H₂⁺ in a hard spheroid

Let r₁ and r₂ be the distances from z = −2 and z = 2 on the axis. An electron is kept to r₁ + r₂ < 6, with ψ = 0 on the boundary and H = −½∇² − 1/r₁ − 1/r₂, in atomic units. Enclose E, the lowest level with L_z = 1, in the 3D continuum.

Bounds are rounded outwards (lower ones down, upper ones up), as are the least and greatest ratios before they are added. Gaps come from the printed numbers.

Removing the wall and merging the charges gives E ≥ −1/2.

With ξ, η = (r₁ ± r₂)/4 and ψ = (x + iy) f(ξ)g(η), 2r₁r₂(H − ε)ψ/ψ = α(ξ) + β(η), where
  αf = (1 − ξ²)f″ − 4ξf′ − (8εξ² + 8ξ)f,
  βg = (η² − 1)g″ + 4ηg′ + 8εη²g.
For positive f and g that vanish at the wall, min α + min β ≥ 0 proves E ≥ ε, and max α + max β ≤ 0 proves E ≤ ε, since (H − ε)ψ/ψ then has one sign (Barta). Put ξ = 1 + ½t in f and η = 1 − 2t in g, with derivatives in t from now on. When a quotient's numerator and denominator are expanded in t^j(1 − t)^(n − j), it is a weighted mean of the ratios of their coefficients.

At ε = 0.8:
  αf = −(4t + t²)f″ − (8 + 4t)f′ − (14.4 + 10.4t + 1.6t²)f, and a finite α needs f″(1) = −(12/5)f′(1),
  f = (1 − t)(13 − 10t + 2t²) = 13 − 23t + 12t² − 2t³,
  α = (−3.2 − 3.2t + 18.4t² − 4.8t³ − 3.2t⁴)/(13 − 10t + 2t²),
  with ratios −3.2/13 ≈ −0.246, −16/42 ≈ −0.381, −10.4/50 ≈ −0.208, 9.6/26 ≈ 0.369, 4/5 ≈ 0.800.
  βg = −(t − t²)g″ − (2 − 4t)g′ + (6.4 − 25.6t + 25.6t²)g,
  g = 1 + 3t − 6t³ + 3t⁴,
  β = (0.4 + 5.6t + 20.8t² − 129.6t³ + 256.8t⁴ − 230.4t⁵ + 76.8t⁶)/(1 + 3t − 6t³ + 3t⁴),
  with ratios 0.4/1 ≈ 0.400, 8/9 ≈ 0.889, 54.8/30 ≈ 1.827, 17.6/44 ≈ 0.400, 54.8/30 ≈ 1.827, 8/9 ≈ 0.889, 0.4/1 ≈ 0.400.
Since −0.39 + 0.40 > 0, E ≥ 0.8.

At ε = 1:
  αf = −(4t + t²)f″ − (8 + 4t)f′ − (16 + 12t + 2t²)f,
  f = (1 − t)(38 − 27t + 3t² + t³) = 38 − 65t + 30t² − 2t³ − t⁴,
  α = (−88 + 36t + 56t² − 26t³ − 18t⁴ − 2t⁵)/(38 − 27t + 3t² + t³),
  with ratios −88/38 ≈ −2.316, −404/163 ≈ −2.479, −680/275 ≈ −2.473, −522/228 ≈ −2.289, −198/93 ≈ −2.129, −42/15 ≈ −2.800.
  βg = −(t − t²)g″ − (2 − 4t)g′ + (8 − 32t + 32t²)g,
  g = 1 + 3t − 6t³ + 3t⁴,
  β = (2 + 4t + 8t² − 120t³ + 300t⁴ − 288t⁵ + 96t⁶)/(1 + 3t − 6t³ + 3t⁴),
  with ratios 2/1 ≈ 2.000, 16/9 ≈ 1.778, 58/30 ≈ 1.933, −8/44 ≈ −0.182, 58/30 ≈ 1.933, 16/9 ≈ 1.778, 2/1 ≈ 2.000.
Since −2.12 + 2.00 < 0, E ≤ 1.

Polynomials fitted to flatten α and β do better, and are checked exactly. Numerical solutions guide the fits and each ε. The ranges are taken at ε ≈ E, and gaps are relative to the rise 1.40 above the free level for charge 2.
degree | range of α | range of β | lower | upper | relative gap | seconds
2 | 14 | 1.1 | 0.5 | 2.3 | 1.3 | 0.2
3 | 0.35 | 1.1 | 0.83 | 1.05 | 0.16 | 0.2
4 | 0.17 | 0.072 | 0.884 | 0.912 | 0.020 | 0.2
6 | 3.3e-4 | 0.0024 | 0.89520 | 0.89549 | 2.1e-4 | 0.1
8 | 6.3e-7 | 4.8e-5 | 0.8953386 | 0.8953438 | 3.7e-6 | 0.2
11 | 2.3e-11 | 6.6e-7 | 0.895341199 | 0.895341268 | 4.9e-8 | 0.2
α and β approach the separation constants −1.237 and 1.237 (uncertified).

Scaling the wall and both foci together:
focus's z | lower | upper
1.4 | 2.40753 | 2.40754
1.8 | 1.22277 | 1.22278
2 | 0.89534 | 0.89535
2.8 | 0.26079 | 0.26080